Classical Heisenberg spins on the pyrochlore lattice, with J₁, J₂, J₃, J₃′ and J₄

The infinite pyrochlore lattice has sites (0,0,0), (1,1,0), (1,0,1), (0,1,1), repeated with periods (2,2,0), (2,0,2) and (0,2,2), with metric R² = x² + y² + z². Each site has a classical unit vector S in three dimensions, and H = Σ J Sᵢ·Sⱼ, counting each pair once, with couplings labelled by symmetry class.

class | R² | example | pairs per site
1 | 2 | (0,0,0) to (1,1,0) | 3
2 | 6 | (0,0,0) to (2,−1,1) | 6
3 | 8 | (0,0,0) to (−2,2,0), no site at its midpoint | 3
3′ | 8 | (0,0,0) to (2,2,0), a site at its midpoint | 3
4 | 10 | (0,0,0) to (−3,1,0) | 6

Bound the ground-state energy per site, E₀, for (J₁, J₂, J₃, J₃′, J₄) = (6, 2, 3, 1, −2), (−10, 11, −4, 7, 2), (−10, 3, 3, 1, −2) and (12, 1, −2, 3, 3).

Decimal bounds are rounded outwards (lower ones down, upper ones up). The field that saturates the spins is rounded up, and gaps come from the printed bounds.

The Luttinger–Tisza method relaxes |S| = 1 on every site to ⟨|S|²⟩ = 1 on average. The energy is then a quadratic form in Fourier modes, so E₀ ≥ min λ(k), where λ is the lowest eigenvalue of Λ = ½ Σ J e^(ik·r), summed over the separations r from one sublattice to another. Here k·r = ux + vy + wz, and the sublattices are those of (0,0,0), (0,1,1), (1,0,1) and (1,1,0). The nonzero upper entries are
Λ₁₁ = J₃(cos(2u−2w) + cos(2u−2v) + cos(2v−2w)) + J₃′(cos(2u+2v) + cos(2u+2w) + cos(2v+2w))
Λ₁₂ = J₁ cos(v+w) + J₂(cos(2u+v−w) + cos(2u−v+w)) + J₄(cos(3v−w) + cos(v−3w))
Λ₁₃ = J₁ cos(u+w) + J₂(cos(u+2v−w) + cos(u−2v−w)) + J₄(cos(3u−w) + cos(u−3w))
Λ₁₄ = J₁ cos(u+v) + J₂(cos(u−v+2w) + cos(u−v−2w)) + J₄(cos(3u−v) + cos(u−3v))
Λ₂₂ = J₃(cos(2u+2v) + cos(2u+2w) + cos(2v−2w)) + J₃′(cos(2u−2w) + cos(2u−2v) + cos(2v+2w))
Λ₂₃ = J₁ cos(u−v) + J₂(cos(u+v+2w) + cos(u+v−2w)) + J₄(cos(3u+v) + cos(u+3v))
Λ₂₄ = J₁ cos(u−w) + J₂(cos(u+2v+w) + cos(u−2v+w)) + J₄(cos(3u+w) + cos(u+3w))
Λ₃₃ = J₃(cos(2u+2v) + cos(2u−2w) + cos(2v+2w)) + J₃′(cos(2u+2w) + cos(2u−2v) + cos(2v−2w))
Λ₃₄ = J₁ cos(v−w) + J₂(cos(2u+v+w) + cos(2u−v−w)) + J₄(cos(3v+w) + cos(v+3w))
Λ₄₄ = J₃(cos(2u+2w) + cos(2u−2v) + cos(2v+2w)) + J₃′(cos(2u+2v) + cos(2u−2w) + cos(2v−2w))

Symmetric points of the zone, with some exact eigenvalues, are:
k₁ = (0°, 0°, 0°): 3J₃ + 3J₃′ − J₁ − 2J₂ − 2J₄ (×3), 3J₁ + 6J₂ + 3J₃ + 3J₃′ + 6J₄
k₂ = (90°, 0°, 0°): 2J₂ − J₁ − J₃ − J₃′ − 2J₄ (×2), J₁ − 2J₂ − J₃ − J₃′ + 2J₄ (×2)
k₃ = (90°, 45°, 0°): J₁ − 2J₂ − J₃ − J₃′ (×2), 2J₂ − J₁ − J₃ − J₃′ (×2)
k₄ = (45°, 45°, 45°): 2J₁ − J₃ + J₃′ − 4J₄, 3J₃ − 3J₃′, J₃′ + 2J₄ − J₁ − J₃ (×2)

For (6, 2, 3, 1, −2), in terms of each class's mean C = ⟨Sᵢ·Sⱼ⟩, the energy per site is E = 18C₁ + 12C₂ + 9C₃ + 3C₃′ − 12C₄ ≥ −54. A squared sum of the spins a, b, c, … of a cluster is never negative, and averaging it over the cluster's symmetry images constrains these means. Brackets give the classes of its pairs. Elaborate squares can do better than simple ones, but are listed only where they match the best bound from λ.
On the tetrahedron a (0,0,0), b (−3,1,0), c (−3,0,1), d (0,1,1) [ad, bc in class 1; ab, ac, bd, cd in 4], ⟨|a − b − c + d|²⟩ = 4 + 4C₁ − 8C₄, so L₁ = 1 + C₁ − 2C₄ ≥ 0.
On the 6-site cluster a (1,1,0), b (2,2,0), c (1,0,1), d (0,1,1), e (2,0,2), f (0,2,2) [ab, ac, ad, cd, ce, df in 1; ae, af, bc, bd, cf, de in 2; be, bf, ef in 3], ⟨|a + b + c + d + e + f|²⟩ = 6 + 12C₁ + 12C₂ + 6C₃, so L₂ = 1 + 2C₁ + 2C₂ + C₃ ≥ 0.
On the regular tetrahedron a (0,0,0), b (2,2,0), c (2,0,2), d (0,2,2) [bc, bd, cd in 3; ab, ac, ad in 3′], ⟨|a + b + c + d|²⟩ = 4 + 6C₃ + 6C₃′, so L₃ = 2 + 3C₃ + 3C₃′ ≥ 0. So E + 14 = 6L₁ + 6L₂ + L₃ ≥ 0.
In floating point, λ = 6, −6, −6, −12 at the symmetric points. The least found is −12.3432, at k = (65.6°, 0°, 0°). A grid of N steps along each reciprocal period misses at most B(2π/N)²/8, where B sums bounds on Λ's second derivatives in those phases. With B = 135/2, the grids N = 8, 64, 8192 (refined only where needed, in interval arithmetic) have the least λ = −12.3037, −12.3403, −12.3432, and so prove E₀ ≥ −17.6, −12.422, −12.3433, in 50 s.
Coplanar spins at azimuth k·r + φ on the site at r (one φ for each sublattice), with k = (65.6°, 0°, 0°), φ = (0°, 0°, 180°, 180°), all at polar angle 90° (as whenever none is given), have C = (0.05793, −0.49497, −0.10579, −0.10579, 0.51474) and E ≤ −12.3432. So −12.3433 ≤ E₀ ≤ −12.3432. Relative to the size of the upper bound, the gaps were 337% (bonds), 13% (squares) and 0.00081% (Luttinger–Tisza, all from the grid and rounding). The lower bound used only ⟨|S|²⟩ = 1, so it holds for every mode. The uniform mode has eigenvalue 30, so at magnetization M, E ≥ −12.3433 + 42.3433M², and a field h ≥ 84.69, which adds −hM, saturates the spins.

For (−10, 11, −4, 7, 2), E = −30C₁ + 66C₂ − 12C₃ + 21C₃′ + 12C₄ ≥ −141.
On the tetrahedron a (3,−1,0), b (0,0,0), c (2,2,0), d (2,0,2) [ad in 2; cd in 3; bc, bd in 3′; ab, ac in 4], ⟨|a + b + c + d|²⟩ = 4 + 2C₂ + 2C₃ + 4C₃′ + 4C₄, so L₄ = 2 + C₂ + C₃ + 2C₃′ + 2C₄ ≥ 0.
On a (2,1,−1), b (0,0,0), c (2,2,0), d (2,−1,1), e (0,1,1), f (2,0,2) [ac, be, df in 1; ab, bd, ce, ef in 2; ad, cf in 3; ae, bc, bf, de in 3′; af, cd in 4], ⟨|a + b + c + d + e + f|²⟩ = 6 + 6C₁ + 8C₂ + 4C₃ + 8C₃′ + 4C₄, so L₅ = 3 + 3C₁ + 4C₂ + 2C₃ + 4C₃′ + 2C₄ ≥ 0.
On the regular hexagon a (1,1,0), b (2,2,0), c (1,0,1), d (3,2,1), e (2,0,2), f (3,1,2) [ab, ac, bd, ce, df, ef in 1; ad, ae, bc, bf, cf, de in 2; af, be, cd in 3], ⟨|a − b − c + d + e − f|²⟩ = 6 − 12C₁ + 12C₂ − 6C₃, so L₆ = 1 − 2C₁ + 2C₂ − C₃ ≥ 0.
On the tetrahedron a (3,0,−1), b (0,0,0), c (2,2,0), d (2,−1,1) [ac, ad, bd in 2; bc in 3′; ab, cd in 4], ⟨|a + b + c + d|²⟩ = 4 + 6C₂ + 2C₃′ + 4C₄, so L₇ = 2 + 3C₂ + C₃′ + 2C₄ ≥ 0. So E + 39 = (3/5)L₄ + (24/5)L₅ + (111/5)L₆ + (3/5)L₇ ≥ 0.
Here λ = −7, −31, −35, −33 at the symmetric points. The least found is −35.9984, at k = (76.1°, 42.9°, 0°). With B = 162, the grids N = 8, 64, 8192 have the least λ = −35.7768, −35.9956, −35.9984, and so prove E₀ ≥ −48.3, −36.20, −35.9985, in 20 s. The eigenvector there would need |S|² = (1.82, 0.18, 0.18, 1.82) on the sublattices.
Coplanar spins with k = (180°, 90°, −135°), φ = (0°, 45°, −45°, 90°) have C = (1/3, −1/3, −1/3, −1/3, 0) and E = −35. So −35.9985 ≤ E₀ ≤ −35. The gaps were 303% (bonds), 11% (squares) and 2.9% (Luttinger–Tisza).

For (−10, 3, 3, 1, −2), E = −30C₁ + 18C₂ + 9C₃ + 3C₃′ − 12C₄ ≥ −72.
On the rectangle a (2,−2,0), b (3,−1,0), c (0,0,0), d (1,1,0) [ab, cd in 1; ac, bd in 3; ad, bc in 4], ⟨|a − b + c − d|²⟩ = 4 − 4C₁ + 4C₃ − 4C₄, so L₈ = 1 − C₁ + C₃ − C₄ ≥ 0.
On a (3,0,−1), b (2,1,−1), c (0,0,0), d (2,2,0), e (2,−1,1), f (1,0,1) [ab, bd, cf, ef in 1; ad, ae, bc, bf, ce, df in 2; af, be in 3; cd in 3′; ac, de in 4], ⟨|a − b − c + d − e + f|²⟩ = 6 − 8C₁ + 4C₂ + 4C₃ − 2C₃′ − 4C₄, so L₉ = 3 − 4C₁ + 2C₂ + 2C₃ − C₃′ − 2C₄ ≥ 0. So E + 24 = (3/2)L₃ + (15/2)L₆ + 9L₈ + (3/2)L₉ ≥ 0.
Here λ = −12, −24, −20, −14 at the symmetric points. The least found is −24, at k₂.
Coplanar spins with k = (90°, 0°, 0°), φ = (0°, 0°, 180°, 180°) have C = (1/3, −1/3, −1/3, −1/3, 1/3) and E = −24. So E₀ = −24. The gaps were 200% (bonds) and 0 (squares).

For (12, 1, −2, 3, 3), E = 36C₁ + 6C₂ − 6C₃ + 9C₃′ + 18C₄ ≥ −75.
On a (0,0,0), b (1,1,0), c (2,2,0), d (2,−1,1), e (1,0,1), f (0,1,1) [ab, ae, af, bc, be, bf, de, ef in 1; ad, bd, ce, cf in 2; ac, df in 3′; cd in 4], ⟨|a + b + c + d + e + f|²⟩ = 6 + 16C₁ + 8C₂ + 4C₃′ + 2C₄, so L₁₀ = 3 + 8C₁ + 4C₂ + 2C₃′ + C₄ ≥ 0.
On a (3,0,−1), b (3,−1,0), c (0,0,0), d (2,2,0), e (2,0,2) [ab in 1; ad, be in 2; de in 3; cd, ce in 3′; ac, ae, bc, bd in 4], ⟨|a + b + 2c + d + e|²⟩ = 8 + 2C₁ + 4C₂ + 2C₃ + 8C₃′ + 12C₄, so L₁₁ = 4 + C₁ + 2C₂ + C₃ + 4C₃′ + 6C₄ ≥ 0.
On a (3,−1,0), b (4,0,0), c (1,1,0), d (2,2,0), e (1,0,1), f (3,2,1) [ab, cd, ce, df in 1; ae, bf, cf, de in 2; ac, bd, ef in 3; ad, af, bc, be in 4], ⟨|a − b − c + d − e + f|²⟩ = 6 − 8C₂ − 6C₃ + 8C₄, so L₁₂ = 3 − 4C₂ − 3C₃ + 4C₄ ≥ 0.
On a (4,0,0), b (1,1,0), c (1,0,1), d (3,2,1), e (3,1,2) [bc, de in 1; ad, ae, bd, ce in 2; be, cd in 3; ab, ac in 4], L₁₃ = ⟨|a + b + c − d − e|²⟩ = 5 + 4C₁ − 8C₂ − 4C₃ + 4C₄ ≥ 0.
On the sites of L₁, ⟨|a + b + c + d|²⟩ = 4 + 4C₁ + 8C₄, so L₁₄ = 1 + C₁ + 2C₄ ≥ 0. So E + 10791/488 = (471/122)L₁₀ + (39/122)L₁₁ + (78/61)L₁₂ + (303/488)L₁₃ + (141/61)L₁₄ ≥ 0.
Here λ = −17, −17, −11, −15 at the symmetric points. The least found is −18.3977, at k = (22.3°, 22.3°, 22.3°). With B = 78, the grids N = 8, 64, 8192 have the least λ = −18.3974, −18.3974, −18.3977, and so prove E₀ ≥ −24.5, −18.492, −18.3978, in 3 s. The eigenvector there would need |S|² in about the ratio 1 : 0.09 : 0.09 : 0.09 on the sublattices.
Collinear spins with k = (0°, 0°, 0°), φ = (0°, 180°, 0°, 180°) have C = (−1/3, −1/3, 1, 1, −1/3) and E = −17. Noncoplanar spins with k = (22.4°, 17°, 22.4°), φ = (0°, 180°, 180°, 180°) and polar angles (30.5°, 167.7°, 3.3°, 167.7°) have C = (−0.32296, −0.32609, 0.98506, 0.93758, −0.33326) and E ≤ −17.0539. Noncoplanar spins, optimized in the 16-site cell with periods (2,0,2), (0,2,2), (4,6,−6) (directions not listed), have C = (−0.288958, −0.310307, 0.954149, 0.727074, −0.331655) and E ≤ −17.4153. So −18.3978 ≤ E₀ ≤ −17.4153. The gaps were 331% (bonds), 27% (squares) and 5.6% (Luttinger–Tisza).